Choosing moments to bound the energy of a six-site cluster with 10 bonds in the Hubbard model

The six sites have one orbital each, and the 10 bonds are 1–2–3–4–5–6, 1–3, 1–4, 2–5, 2–6 and 4–6. The Hamiltonian is H = −t Σ hᵢⱼ + U Σ nᵢ↑nᵢ↓, where hᵢⱼ = Σσ (c†ᵢσ cⱼσ + h.c.) hops along a bond. Here t = −1 and U = 2, so energies are in units of |t|.

E₀ is the lowest energy of this finite lattice model with five electrons. Which of 10 families of constraints raise a lower bound on it most cheaply?

Bounds are rounded outwards (lower ones down, upper ones up). Unless stated otherwise, gaps and percentages come from the printed numbers.

The one-electron levels are −2.372, −1 (twice), 0, 1 and 3.372, so five free electrons leave an open shell, with three in the two orbitals at −1, at a total of −7.74. With the interaction, the best determinant found gives E₀ ≤ −5.7415, and a Lanczos vector of spin 1/2 over 300 determinants gives E₀ ≤ −5.9986. Their difference, 0.2571, serves as the correlation energy.

A ground state chosen with total Sᶻ = ½ makes the matrix ⟨A†B⟩ positive semidefinite for A, B in any list of operators, and has ⟨A†(Σnᵢ − 5)⟩ = ⟨A†(Sᶻ − ½)⟩ = 0, so the least ⟨H⟩ under these conditions is a lower bound. The first list has 1, cᵢσ, nᵢ, nᵢ↑nᵢ↓, cᵢ↑cᵢ↓, the spins Sᵢ and their adjoints. Operators that lead to an impossible sector are set to annihilate the state. Averaging over the 16 permutations of the sites that preserve H leaves 49 unknown moments, and the bound is −7.7446, which up to rounding is no better than dropping the interaction. No state has the optimal moments found. They make site 1 empty, single and double with probabilities p₀ = 0.044, p₁ = 0.956 and p₂ = 0.000, for which Cauchy–Schwarz limits √(⟨h₁₂⟩² + ⟨h₁₃⟩² + ⟨h₁₄⟩²) to √(8p₁)(√p₀ + √p₂) = 0.58, yet they have √(0.696² + 1.087² + 0.696²) = 1.47.

At site 1 the equations of motion are
  [c₁↑, H] = c₂↑ + c₃↑ + c₄↑ + 2n₁↓c₁↑,
  [n₁↓c₁↑, H] = 2n₁↓c₁↑ + (n₁↓c₂↑ − S⁻₁c₂↓ + c†₂↓c₁↑c₁↓) + (n₁↓c₃↑ − S⁻₁c₃↓ + c†₃↓c₁↑c₁↓) + (n₁↓c₄↑ − S⁻₁c₄↓ + c†₄↓c₁↑c₁↓).
They suggest some of these 10 candidates, each taken together with adjoints, spin-rotated images and i ↔ j:
- Hubbard operators: nᵢ↓cᵢ↑ on the 6 sites
- bond hops: c†ᵢσ cⱼσ′ on the 10 bonds
- spin-dressed electrons: Sᶻᵢcⱼ↑ + S⁻ᵢcⱼ↓ on the 10 bonds
- charge-dressed electrons: nᵢcⱼ↑ on the 10 bonds
- assisted hops: Σσ (nᵢ,−σ − ½)c†ᵢσ cⱼσ on the 10 bonds
- distant spin dressings: Sᶻᵢcₖ↑ + S⁻ᵢcₖ↓ on the 5 pairs i, k two bonds apart
- distant pair dressings: c†ₖ↓cᵢ↑cᵢ↓ on the 5 pairs i, k two bonds apart
- two-site density matrices: ρ ⪰ 0 on the 10 bonds
- four-site density matrices: ρ ⪰ 0 on the 14 connected sets of four
- stationarity conditions: ⟨[H, A†B]⟩ = 0, true of any eigenstate, for A and B of the form cᵢ↑ or nᵢ↓cᵢ↑

Each round tries every candidate left. The table gives the share of the remaining gap that it closes, and in brackets the moments that it adds. Of those that close at least 2% and a third of the round's largest share, the best per added moment is kept. A row ends when its family is kept. We stop after six rounds. Figures for sets whose bounds aren't printed use unrounded values.

candidate | round 1 | round 2 | round 3 | round 4 | round 5 | round 6
Hubbard operators | 68% (18)
bond hops | 69% (81) | 36% (75) | 31% (75) | 19% (56) | 15% (48) | 5% (36)
spin-dressed electrons | 0% (71) | 71% (74) | 58% (74)
charge-dressed electrons | 35% (67) | 33% (67) | 24% (67) | 50% (91) | 46% (97)
assisted hops | 37% (82) | 33% (70) | 3% (70) | 1% (64) | 3% (59) | 1% (46)
distant spin dressings | 0% (29) | 20% (29) | 23% (29) | 40% (48)
distant pair dressings | 14% (23) | 8% (27) | 7% (27) | 5% (47) | 5% (50) | 13% (62)
two-site density matrices | 32% (10) | 39% (0)
four-site density matrices | 94% (2390) | 95% (2372) | 92% (2372) | 91% (2300) | 90% (2256) | 87% (2163)
stationarity conditions | 0% (14) | 1% (12) | 1% (12) | 0.2% (12) | <0.1% (12) | 3% (10)

round | added | moments | largest block | seconds for the kept set | E₀ ≥ | gap/correlation energy
1 | Hubbard operators | 67 | 5 | 0.04 | −6.5538 | 216%
2 | two-site density matrices | 67 | 5 | 0.08 | −6.3383 | 132%
3 | spin-dressed electrons | 141 | 7 | 0.1 | −6.1399 | 55%
4 | distant spin dressings | 189 | 10 | 0.2 | −6.0833 | 33%
5 | charge-dressed electrons | 286 | 13 | 0.3 | −6.0445 | 18%
6 | four-site density matrices | 2449 | 36 | 29 | −6.0045 | 2.3%

The spin-dressed electrons work together with the Hubbard operators: they raise the bound by under 0.001 in round 1, but by 0.396 in round 2. Once the Hubbard operators are in, the gain from bond hops falls from 1.209 to 0.203. Leaving one family out of the final set multiplies its gap by 3.3 (Hubbard operators), 1.00 (two-site density matrices), 2.1 (spin-dressed electrons), 1.49 (distant spin dressings), 1.41 (charge-dressed electrons) and 7.8 (four-site density matrices).

Here are some uncertified moments of the optima found, beside the symmetry-averaged trial state's. Spin correlations are left out where the energy needn't fix them yet.

moment | round 1 | round 2 | round 6 | trial state
⟨n₁⟩ | 0.850 | 0.886 | 0.936 | 0.938
⟨n₂⟩ | 0.800 | 0.728 | 0.627 | 0.624
⟨n₁↑n₁↓⟩ | 0.042 | 0.089 | 0.149 | 0.152
⟨n₂↑n₂↓⟩ | 0.055 | 0.052 | 0.057 | 0.056
⟨h₁₂⟩ | −0.677 | −0.679 | −0.663 | −0.663
⟨h₁₃⟩ | −0.845 | −0.914 | −1.059 | −1.068
⟨S₁·S₂⟩ | – | – | −0.050 | −0.050
⟨S₁·S₃⟩ | – | – | −0.142 | −0.144

With the multipliers checked in interval arithmetic, the families kept give −6.0045 ≤ E₀ ≤ −5.9986. For other values of U, here is the bracket with the first list and Hubbard operators, and the share of it that one more family closes. Families that would need 1800 moments or more in the original model are left out.

U | −8 | −2 | 1 | 4 | 8 | 16
E₀ ≤ | −20.038 | −10.086 | −6.795 | −4.850 | −4.076 | −3.566
E₀ ≥ | −21.355 | −10.475 | −6.952 | −6.096 | −5.600 | −5.216
bond hops | 16% | 46% | 50% | 19% | 15% | 12%
spin-dressed electrons | 14% | 32% | 70% | 59% | 62% | 63%
charge-dressed electrons | 36% | 51% | 30% | 26% | 30% | 37%
assisted hops | 6% | <0.1% | 10% | 32% | 36% | 48%
distant spin dressings | 6% | 8% | 16% | 22% | 26% | 22%
distant pair dressings | 16% | 18% | 5% | 8% | 8% | 5%
two-site density matrices | 25% | 43% | 27% | 34% | 38% | 53%
stationarity conditions | 2% | 1% | 0.1% | 1% | 1% | 1%